Handy–Bessis bounds for a superconducting island with Josephson energy −8 cos φ + 0.6 sin 2φ

A superconducting island has H = 4n² + V in units of its charging energy e²/2C, with V = −8 cos φ + 0.6 sin 2φ. The phase φ has period 2π, and n = −i d/dφ counts Cooper pairs, with no cut-off. V has a local minimum of −8.09 at φ ≈ −0.144; a local maximum of 8.09 at φ ≈ −3.00. Bound the lowest level, E₀.

Bounds, including derived ones, are rounded outwards (lower ones down, upper ones up). Widths come from the printed numbers.

The lowest state has no node, so cₜ = ∫ψ cos tφ dφ and sₜ = ∫ψ sin tφ dφ are the moments of a positive measure. For a test function h, (H − E)h = R with
  R = −4h″ + (−8 cos φ + 0.6 sin 2φ − E)h.
At E = E₀, ∫Rψ dφ = 0. Taking h = cos tφ and sin tφ gives
  −4cₜ₊₁ + [4t² − E]cₜ − 4cₜ₋₁ + 0.3sₜ₊₂ − 0.3sₜ₋₂ = 0
  −0.3cₜ₊₂ + 0.3cₜ₋₂ − 4sₜ₊₁ + [4t² − E]sₜ − 4sₜ₋₁ = 0
With c₀ = 1, in terms of E, c₁, s₁ and c₂,
  s₂ = (5E + 40c₁)/3
  c₃ = (−200E − 1591c₁ + 120s₁ − 30Es₁)/9
  s₃ = (40 − 40c₁ + 10Ec₁ − 3s₁ + 40c₂)/3
  c₄ = (−1591 + 800E − 50E² + 8000c₁ − 800Ec₁ − 1600c₂)/9
  s₄ = (−8000E − 63280c₁ + 4800s₁ − 1200Es₁ − 1440c₂ + 90Ec₂)/27

Their Toeplitz matrix must be positive. Where that fails, some h has R > 0, which the integral above forbids at E₀. At E = −5,
  h = 5.2 + 4 cos φ + cos 2φ − 0.3 sin 2φ
  h″ = −4 cos φ − 4 cos 2φ + 1.2 sin 2φ
  R = 9.91 − 9.6 cos φ + 2.4 sin φ + 5 cos 2φ − 3.18 sin 2φ − 4 cos 3φ + 2.4 sin 3φ + 0.09 cos 4φ + 0.3 sin 4φ
R is positive, with minimum 1.0 at φ ≈ −0.159. As h > 0 too, the local energy E + R/h exceeds E, and E₀ > −5 (Barta).
At E = −4.304,
  h = 963.7 + 1024 cos φ − 55.5 sin φ + 207 cos 2φ − 42.8 sin 2φ + 20 cos 3φ − 11.3 sin 3φ + cos 4φ − 2 sin 4φ
  h″ = −1024 cos φ + 55.5 sin φ − 828 cos 2φ + 171.2 sin 2φ − 180 cos 3φ + 101.7 sin 3φ − 16 cos 4φ + 32 sin 4φ
  R = 38.9248 − 54.344 cos φ + 11.528 sin φ + 26.328 cos 2φ − 23.8912 sin 2φ − 9.27 cos 3φ + 30.9648 sin 3φ + 1.144 cos 4φ − 29.308 sin 4φ − 0.61 cos 5φ + 14 sin 5φ + 0.6 cos 6φ + 0.3 sin 6φ
R is positive, with minimum 1.2 at φ ≈ 0.656. Also h > 0, so E₀ > −4.304.
At E = −3.4,
  h = −4 − 5 cos φ − cos 2φ + 0.2 sin 2φ
  h″ = 5 cos φ + 4 cos 2φ − 0.8 sin 2φ
  R = 6.46 − cos φ − 2.3 sin φ + 0.6 cos 2φ + 1.48 sin 2φ + 4 cos 3φ − 2.3 sin 3φ − 0.06 cos 4φ − 0.3 sin 4φ
R is positive, with minimum 0.93 at φ ≈ 0.911. Here h changes sign at φ ≈ −2.61 and π. Kept only where h < 0, so that hR < 0, the test function is a trial state of energy below E, so E₀ < −3.4.
At E = −4.287,
  h = −1030 − 1110 cos φ + 60 sin φ − 222 cos 2φ + 45.3 sin 2φ − 22 cos 3φ + 12.6 sin 3φ − cos 4φ + 2 sin 4φ
  h″ = 1110 cos φ − 60 sin φ + 888 cos 2φ − 181.2 sin 2φ + 198 cos 3φ − 113.4 sin 3φ + 16 cos 4φ − 32 sin 4φ
  R = 37.98 − 48.79 cos φ − 10.38 sin φ + 24.886 cos 2φ + 10.9011 sin 2φ − 12.314 cos 3φ − 14.5838 sin 3φ + 6.123 cos 4φ + 19.574 sin 4φ + 0.22 cos 5φ − 14.6 sin 5φ − 0.6 cos 6φ − 0.3 sin 6φ
R is positive, with minimum 0.48 at φ ≈ 1.31. Here h < 0, so the local energy E + R/h is below E, and E₀ < −4.287.
The table has the best bounds found as more moments are used, each with an exactly checked h. Diagonalization guides the search for E. The interval's width is relative to the first excitation energy, E₁ − E₀ ≈ 7.05.

moments up to | matrix size | E₀ | width | seconds
harmonic 2 | 3 | [−8.2, 8.2] | 2.3 | 0.02
harmonic 4 | 5 | [−4.74, −3.6] | 0.16 | 0.02
harmonic 6 | 7 | [−4.302, −4.289] | 0.0018 | 0.04
harmonic 8 | 9 | [−4.295840, −4.295790] | 7.1×10⁻⁶ | 0.07
harmonic 10 | 11 | [−4.29581539, −4.29581528] | 1.6×10⁻⁸ | 0.1

E₀ is concave in the coefficient of sin 2φ in V, with slope ⟨sin 2φ⟩. The same method gives E₀ ≥ −4.2873227 at 0.4 and E₀ ≥ −4.3076826 at 0.8. The chords to E₀ ≤ −4.29581528 at 0.6 put ⟨sin 2φ⟩ in [−0.060, −0.042], and diagonalization gives −0.051.

Perturbation theory about the free island multiplies its lowest state by 1 + h₁ + h₂ + …, with
  h₁ = (160 cos φ − 3 sin 2φ)/80
  h₂ = (−28800 sin φ + 76800 cos 2φ − 3200 sin 3φ − 27 cos 4φ)/153600
Its energy term vanishes at orders 3 and 5. Its partial sums, of the terms as rounded, compare with the best bounds on E₀ as follows.

order | energy term | sum | (sum − nearer bound)/(E₁ − E₀)
0 and 1 | 0 | 0 | 0.61
2 | −6409/800 ≈ −8.01 | −8.01 | −0.53
4 | ≈ 13.95 | 5.94 | 1.5
6 | ≈ −51.19 | −45.25 | −5.8

Let E* be the lowest level for V = −4 cos φ + 0.6 sin 2φ. With test functions h,
  R = −4h″ + (−4 cos φ + 0.6 sin 2φ − E)h
  −2cₜ₊₁ + [4t² − E]cₜ − 2cₜ₋₁ + 0.3sₜ₊₂ − 0.3sₜ₋₂ = 0
  −0.3cₜ₊₂ + 0.3cₜ₋₂ − 2sₜ₊₁ + [4t² − E]sₜ − 2sₜ₋₁ = 0
  s₂ = (5E + 20c₁)/3
  c₃ = (−100E − 391c₁ + 120s₁ − 30Es₁)/9
  s₃ = (20 − 40c₁ + 10Ec₁ − 3s₁ + 20c₂)/3
At E = −1.9,
  h = 15.4 + 10 cos φ − sin φ + cos 2φ − sin 2φ
  h″ = −10 cos φ + sin φ − 4 cos 2φ + 4 sin 2φ
  R = 8.96 − 4.9 cos φ − 0.9 sin φ − 2.1 cos 2φ − 6.66 sin 2φ − 1.7 cos 3φ + 5 sin 3φ + 0.3 cos 4φ + 0.3 sin 4φ
R is positive, with minimum 0.49 at φ ≈ −0.0725. Also h > 0, so E* > −1.9.
At E = −1.1,
  h = −12 − 10 cos φ − cos 2φ + 0.5 sin 2φ
  h″ = 10 cos φ + 4 cos 2φ − 2 sin 2φ
  R = 6.95 − cos φ − 4 sin φ + 2.9 cos 2φ + 1.35 sin 2φ + 2 cos 3φ − 4 sin 3φ − 0.15 cos 4φ − 0.3 sin 4φ
R is positive, with minimum 0.58 at φ ≈ 0.862. Here h < 0, so the local energy E + R/h is below E, and E* < −1.1.
Moments up to harmonic 10 put E* in [−1.52924510, −1.52924506], and E* − E₀ in [2.76657018, 2.76657033].